Can H₇⁶⁺ as a centred pentagonal pyramid hold together at any size?

Nucleus 1 (charge 1) is at (0,0,0); nuclei 2–6 (charge 1) are at height z = 0, a from the z axis, at azimuths 0°, 72°, …, 288°; nucleus 7 (charge 1) is at (0,0,0.6a). They are held fixed. An electron in ℝ³, at distances r₁, …, r₇ from them, has H = −½Δ − 1/r₁ − … − 1/r₇ in atomic units. Does its ground energy E(a), plus the nuclear repulsion, ever fall below hydrogen's −0.5? If the charges are multiplied by t, below which t* does some size fall under the scaled atom's −0.5t²?

Bounds are rounded outwards (lower ones down, upper ones up), with coefficients of −1/a² rounded up and sizes after "up to" rounded down. The gap comes from the printed bounds.

The point group C₅v makes the sites within {2–6} equivalent. The repulsion is u/a with u = 1/0.6 + 5/1 + 5/1.17 + 5/1.18 + 5/1.90, which with exact distances is between 17.8 and 17.9. So H₇⁶⁺ can be bound only where B = a(−0.5 − E) exceeds u.

Large a. For any vector field F, ‖∇ψ + Fψ‖² ≥ 0 shows that E is above the least value of W = potential + ½div F − ½F². Take F radial, of size Z(1 − r²/(0.3a)²), within 0.3a of each nucleus Z, and zero elsewhere. There the other charges Z′, at distances xa, attract by at most Φ/a + Gr/a², with Φ = Σ Z′/x and G = Σ Z′/(x(x − 0.3)). So W ≥ −Z²/2 − Φ/a − Gr/a² + (Z²r²/2 − 2Zr)/(0.3a)². Minimizing over r leaves −Z²/2 − Φ/a − (2 + 0.09G/Z)²/(0.18a²). Outside, W is harmonic, and it jumps up on leaving a sphere, so it is no lower. With exact distances and Φ and G rounded up, E is above the least of these:
site 1: Φ = 1/0.6 + 5/1 ≈ 6.67 and G = 1/(0.6×0.3) + 5/(1×0.7) ≈ 12.7, giving −0.5 − 6.67/a − 54.9/a²;
site 2: Φ = 1/1 + 1/1.17 + 2/1.18 + 2/1.90 ≈ 4.62 and G = 1/(1×0.7) + 1/(1.17×0.866) + 2/(1.18×0.876) + 2/(1.90×1.60) ≈ 5.02, giving −0.5 − 4.62/a − 33.4/a²;
site 7: Φ = 1/0.6 + 5/1.17 ≈ 5.96 and G = 1/(0.6×0.3) + 5/(1.17×0.866) ≈ 10.51, giving −0.5 − 5.96/a − 48.3/a².

Small a. E rises with a (Lieb–Simon) from the united atom's −24.5, so B ≤ u up to a = 17.8/24 ≥ 0.74. Birman–Schwinger floors carry that on. They keep 3 shells of Sturmians a site, and overstate the attraction by giving all later shells the next one's strength, 1/4:
E(0.74) ≥ −7.88 covers a ≤ 17.8/7.38, so up to 2.4.
E(2.4) ≥ −3.65 covers a ≤ 17.8/3.15, so up to 5.6.
From 5.6 on, the large-a formula gives B ≤ 16.5 ≤ 17.8. So no size of this H₇⁶⁺ is bound. With 1 and 2 shells the steps only get to 2.3 and 4.4. It takes 2 steps with 3 shells (30 ms) and 2 steps with 4 shells (40 ms).

Charges times t, at size a/t, have t² times the energy and t³ times the repulsion, so t* = sup B/u. (Below it the cluster beats one atom and bare nuclei, though it may still break up in other ways.) The floors below use 15 shells. Between rows E rises, and a²E lies above its chord, being a minimum of functions linear in a. That gives a ceiling on B throughout the stretch from the row before. The last column, from Gaussians, is uncertified.
a | E ≥ | B ≤ | B ≤, throughout | B ≈
0.75 | −7.766 | 5.45 | 5.83 | 5.45
1.5 | −4.714 | 6.33 | 6.33 | 6.32
2.25 | −3.457 | 6.66 | 6.66 | 6.65
3 | −2.768 | 6.81 | 6.81 | 6.80
3.75 | −2.332 | 6.87 | 6.88 | 6.86
4.5 | −2.031 | 6.89 | 6.90 | 6.87
6 | −1.646 | 6.88 | 6.94 | 6.83
7.5 | −1.415 | 6.87 | 6.92 | 6.76
9 | −1.268 | 6.92 | 6.93 | 6.72
12 | −1.101 | 7.22 | 7.23 | 6.68
15 | −1.019 | 7.79 | 7.79 | 6.67
18 | −0.9782 | 8.61 | 8.61 | 6.67
22.5 | −0.9049 (large-a formula) | 9.12 | 9.12 | 6.67
Beyond 22.5, the large-a formula gives B ≤ 9.11. At a = 4.5 a Sturmian trial function has E ≤ −2.021, so B reaches 6.84. The ceiling 9.12 comes from 18 ≤ a ≤ 22.5, where B is really about 6.67, so most of the slack there is in the floors. So 6.84/17.9 ≤ t* ≤ 9.12/17.8, or t* is in [0.382, 0.513], a gap of 34% of the lower end.